Temple and Lehmann bounds for a sum of two powers in the p wave

In the continuum in three dimensions, H = −∇² + V(r) (ħ = 1, mass ½), with V(r) = r² − 15/r^(3/2). Bound the lowest level E with ℓ = 1, using N-term polynomials in r times r² e^(−20r) or in r² times r² e^(−50r²) as reduced radial functions. Errors are relative to the kinetic energy.

Bounds are rounded outwards (lower ones down, upper ones up), and Temple's parameter ρ is rounded down. Errors and the gap come from the printed numbers.

Temple's bound, E ≥ ⟨H⟩ − σ²/(ρ − ⟨H⟩) with σ² = ⟨H²⟩ − ⟨H⟩², follows from (H − E)(H − ρ) ≥ 0. It needs a ρ above ⟨H⟩ and no higher than the rest of this sector's spectrum. Interval arithmetic shows V + 2/r² ≥ −35.8 − 6.146316/sinh²(6.6r) − 541.172016 sech²(6.6r). That Pöschl–Teller potential, a constant plus α²s(s − 1)/sinh²(αr) − α²b(b + 1) sech²(αr) with α = 6.6, s = 0.83 and b = 3.06, adds −α²(b − s − 2n)² to that constant for n nodes. It therefore has its second level at −35.8 − (6.6·0.23)² ≈ −38.10, so take ρ = −39. For reference, node counting gives −134.321 < E < −134.320, with a kinetic energy near 403. The tables give the N-term Ritz upper bound, that state's variance and Temple bound, and Lehmann's lower bound. Brackets give errors from the middle of the node count's interval.

For u = r² e^(−20r), Hu/u = −15/r^(3/2) + 80/r − 400 + r². ⟨1/r^(3/2)⟩ = 25√10 √π/4 ≈ 35.0312, ⟨1/r⟩ = 10 and ⟨r²⟩ = 3/160 = 0.01875, so ⟨H⟩ ≈ −125.449. The square is 225/r³ − 2400/r^(5/2) + 6400/r² + 12000/r^(3/2) − 64000/r + 160000 − 30√r + 160r − 800r² + r⁴, so ⟨H²⟩ ≈ 600000 − 1345198 + 853333 + 420374 − 640000 + 160000 − 10 + 20 − 15 + 0.0007 ≈ 48504 and σ² ≈ 32767. Temple subtracts 32767/86.449 ≈ 379.0.
With u normalized and ru added, the matrices of 1, H and H² are S ≈ [[1, 0.125], [0.125, 0.01875]], H ≈ [[−125.449, −15.9752], [−15.9752, −1.67192]] and G ≈ [[48504.4, 4651.65], [4651.65, 690.192]]. From the unrounded entries, Ritz's equation is λ² + 9.69604λ − 14548.8 ≈ 0. Lehmann's bound, the best Temple bound in the span, is the root below ρ of det(G − ρH − λ(H − ρS)), here λ² − 134.084λ − 263217 ≈ 0.
N | Ritz | its σ² | its Temple bound | Lehmann
1 | −125.4 (2.2%) | 32770 | −505 (92%) | −505 (92%)
2 | −125.5 (2.2%) | 31700 | −492 (89%) | −451 (79%)
3 | −132.1 (0.55%) | 24350 | −394 (64%) | −256 (30%)
4 | −132.7 (0.40%) | 22700 | −375 (60%) | −255 (30%)
6 | −133.77 (0.14%) | 16800 | −312 (44%) | −212 (19%)
8 | −134.07 (0.062%) | 12800 | −269 (33%) | −194 (15%)
At N = 8 (0.1 s), the Ritz state's innermost 1% of probability carries 97% of σ², and its outermost 1% carries under 1%. The node count's ρ = −22 would take Lehmann's bound to −150 (3.9%).

For u = r² e^(−50r²), Hu/u = −15/r^(3/2) + 500 − 9999r². ⟨1/r^(3/2)⟩ ≈ 21.86295 and ⟨r²⟩ = 1/40 = 0.025, so ⟨H⟩ ≈ −77.9193. The square is 225/r³ − 15000/r^(3/2) + 250000 + 299970√r − 9999000r² + 99980001r⁴, so ⟨H²⟩ ≈ 169256.9 − 327944.3 + 250000.0 + 114769.0 − 249975.0 + 87482.5 ≈ 43589 and σ² ≈ 37520. Temple subtracts 37520/38.92 ≈ 964.0.
Adding r²u gives S ≈ [[1, 0.025], [0.025, 0.000875]], H ≈ [[−77.9193, −1.98815], [−1.98815, −0.0140338]] and G ≈ [[43589.1, 531.212], [531.212, 24.4783]]. From the unrounded entries, Ritz's equation is λ² − 68.7772λ − 11436.9 ≈ 0. Lehmann's is λ² + 443.819λ − 422794 ≈ 0.
N | Ritz | its σ² | its Temple bound | Lehmann
1 | −77.9 (14%) | 37500 | −1042 (225%) | −1042 (225%)
2 | −77.94 (14%) | 36720 | −1021 (220%) | −909 (192%)
3 | −102.593 (7.9%) | 37735.33 | −696 (139%) | −483 (87%)
4 | −103.55 (7.6%) | 41590 | −748 (152%) | −454 (79%)
6 | −112.4 (5.4%) | 47700 | −763 (156%) | −362 (56%)
8 | −117.2 (4.2%) | 52640 | −791 (163%) | −323 (47%)
At N = 8 (0.1 s), the Ritz state's innermost 1% of probability carries 79% of σ², and its outermost 1% carries 1%.

With ρ = −39, the tables give at best −194 ≤ E ≤ −134.07, a gap of 15%.